Second-order bounds on the C2–C6 spin correlation in [4]radialene

[4]Radialene, C₈H₈, is the planar ring C(CH₂)–C(CH₂)–C(CH₂)–C(CH₂), numbered 1 to 4 in that order, with C5 on C1, C6 on C2, C7 on C3 and C8 on C4. The ring atoms lie on a circle in the yz plane, with z pointing from its centre to C1 and numbers increasing from +z towards +y, and outside bonds are radial (120° angles within substituents). Its bonds, and their symmetric copies, are C1–C2 = 1.50, C1–C5 = 1.34 and C–H = 1.09 Å. Ĥ is the Coulomb Hamiltonian of 8 π electrons (48 more are frozen) in 8 orbitals: π₁² π₂² π₃² π₄² of Hartree–Fock (RHF) in cc-pVDZ, and the 4 virtual π combinations closest to the STO-3G space. Its rounded integrals define a finite-basis problem, not the continuum one. Energies are in Eh, with totals counted from E(RHF) = −307.511 Eh. The Fock levels are π₁ −0.514, π₂ −0.371, π₃ −0.371, π₄ −0.297, π₅ 0.155, π₆ 0.293, π₇ 0.293 and π₈ 0.483. Percentages are uncertified weights of vectors in excitations i → a of the RHF determinant (only the largest are listed).

ψ is the lowest of 492 ¹Ag states (in D₂h), and A is the C2–C6 spin correlation, the scalar product of the π spins on the two atoms, averaged over its D₂h images. Operators are projected on these states. Atomic orbitals are the valence STO-3G functions, projected on the active orbitals and Löwdin-orthogonalized. Enclose ⟨A⟩ in ψ with a width quadratic in the error of the trial states φ: the normalized Møller–Plesset wavefunctions through a given order. A sharp floor under the second level may be used. Bounds are rounded outwards. Widths are taken from the printed bounds; other table entries, intermediate steps and diagnostics use unrounded values.

As exceptions, shares of the width and ratios quoted in the text come from the printed numbers. The bound s on the sine of φ's angle to ψ is rounded up.

On the ¹Ag states, verified factorizations give A₋ = −0.75 ≤ A ≤ A₊ = 0.25. The second ¹Ag level (34% π₄² → π₅²), rounded down, is β = 0.230. A verified Cholesky factorization of Ĥ − β plus a rank-one term proves that only ψ lies below it (this step needs the whole matrix, and is not timed below). Let E and a be the means in φ, r = (Ĥ − E)φ, σ = ‖r‖ and f = (A − a)φ. By Temple and Eckart, the sine of φ's angle to ψ is at most s = σ/√(σ² + (β − E)²).

For x ⊥ φ, subtracting [Ĥ, |x⟩⟨φ| − |φ⟩⟨x|] from A leaves ⟨A⟩ unchanged since ψ is an eigenstate (the hypervirial theorem). In φ, the mean becomes a′ = a − 2⟨r, x⟩ and the spread ρ = ‖f − Kx‖, where K is Ĥ − E projected off φ. Splitting ψ along and across φ then puts ⟨A⟩ between a′ ∓ 2sρ + s²(A∓ − a′ ∓ 2σ‖x‖), and solving Kx ≈ f removes the term linear in s.

Order 6 has E = −0.1033 and σ = 0.007806, so s = 0.007806/√(0.007806² + 0.3333²) ≈ 0.0235. It has a = −0.448490, ‖f‖ = 0.2616 and ⟨r, f⟩ = 0.000326. On f, K has mean 0.73003 and root mean square 0.76144, so the best multiple is x = (0.73003/0.76144²) f = 1.26 f, with ρ = 0.2616×√(1 − (0.73003/0.76144)²) ≈ 0.0744. With x minimizing ρ among m vectors f, Kf, …:
m | ms | ρ | ‖x‖ | a′ | 2sρ | lower | upper
0 | – | 0.262 | 0 | −0.448490 | 0.0123 | −0.461 | −0.435
1 | 0.5 | 0.0744 | 0.329 | −0.449312 | 0.00348 | −0.4530 | −0.4454
2 | 2 | 0.0271 | 0.391 | −0.449242 | 0.00127 | −0.4507 | −0.4475
4 | 4 | 0.00864 | 0.411 | −0.449085 | 0.000405 | −0.4497 | −0.4482
8 | 5 | 0.000636 | 0.416 | −0.449017 | 2.98×10⁻⁵ | −0.44922 | −0.44859
16 | 8 | 2.14×10⁻⁶ | 0.416 | −0.449014 | 1.00×10⁻⁷ | −0.44919 | −0.44862

At m = 8 the bounds are −0.449017 − 2.98×10⁻⁵ − 0.000548×(0.301 + 0.0065) and −0.449017 + 2.98×10⁻⁵ + 0.000548×(0.699 + 0.0065). The two terms in ρ are then 9.5% of the width, against 95% at m = 0. The last x is 19% π₁ → π₅, 12% π₄ → π₈ and 9.4% π₁ π₂ → π₅ π₆, and its largest contributions to a′ − a are 0.00013 (π₁ → π₅), −0.00012 (π₁ π₂² π₄ → π₅ π₆² π₈) and 0.00012 (π₁ π₂ → π₅ π₆).

Diagonalization gives −0.449009, from which these errors are counted. Each row uses the first m within 15% of its best width, and the last column divides its width by 0.125, the distance from RHF's −0.324 to the uncertified true −0.449 (A₋ or A₊ marks a bound no better than that):
φ | dimension | σ | s | error of a | of the last a′ | width at m = 0 | m used | lower | upper | relative width
RHF | 1 | 0.277 | 0.770 | 0.13 | −0.029 | 1.0 | 2 | A₋ | 0.2 | 7.6
order 1 | 51 | 0.129 | 0.386 | 0.059 | −0.0026 | 0.56 | 4 | −0.53 | −0.32 | 1.7
order 2 | 333 | 0.0728 | 0.218 | 0.028 | −0.00018 | 0.29 | 8 | −0.467 | −0.412 | 0.44
order 3 | 485 | 0.0428 | 0.129 | 0.013 | 1.0×10⁻⁵ | 0.16 | 8 | −0.455 | −0.436 | 0.15
order 4 | 492 | 0.0250 | 0.0749 | 0.0053 | −9.1×10⁻⁷ | 0.085 | 8 | −0.4510 | −0.4448 | 0.050
order 6 | 492 | 0.00781 | 0.0235 | 0.00052 | −5.2×10⁻⁶ | 0.026 | 8 | −0.44922 | −0.44859 | 0.0050
order 8 | 492 | 0.00222 | 0.00666 | −0.00015 | −1.1×10⁻⁶ | 0.0071 | 16 | −0.449024 | −0.448978 | 0.00037

From order 1 to order 8, s falls 58-fold, the plain width 79-fold and the corrected one 4600-fold. The RHF value, −0.3238796, is first excluded by order 2, and order 8 proves that correlation in this space lowers ⟨A⟩ by 0.125098 to 0.125145. ⟨A⟩ is negative, as order 1 is the first to prove. Since separable states of two orbitals cannot go below −1/4, these two are entangled.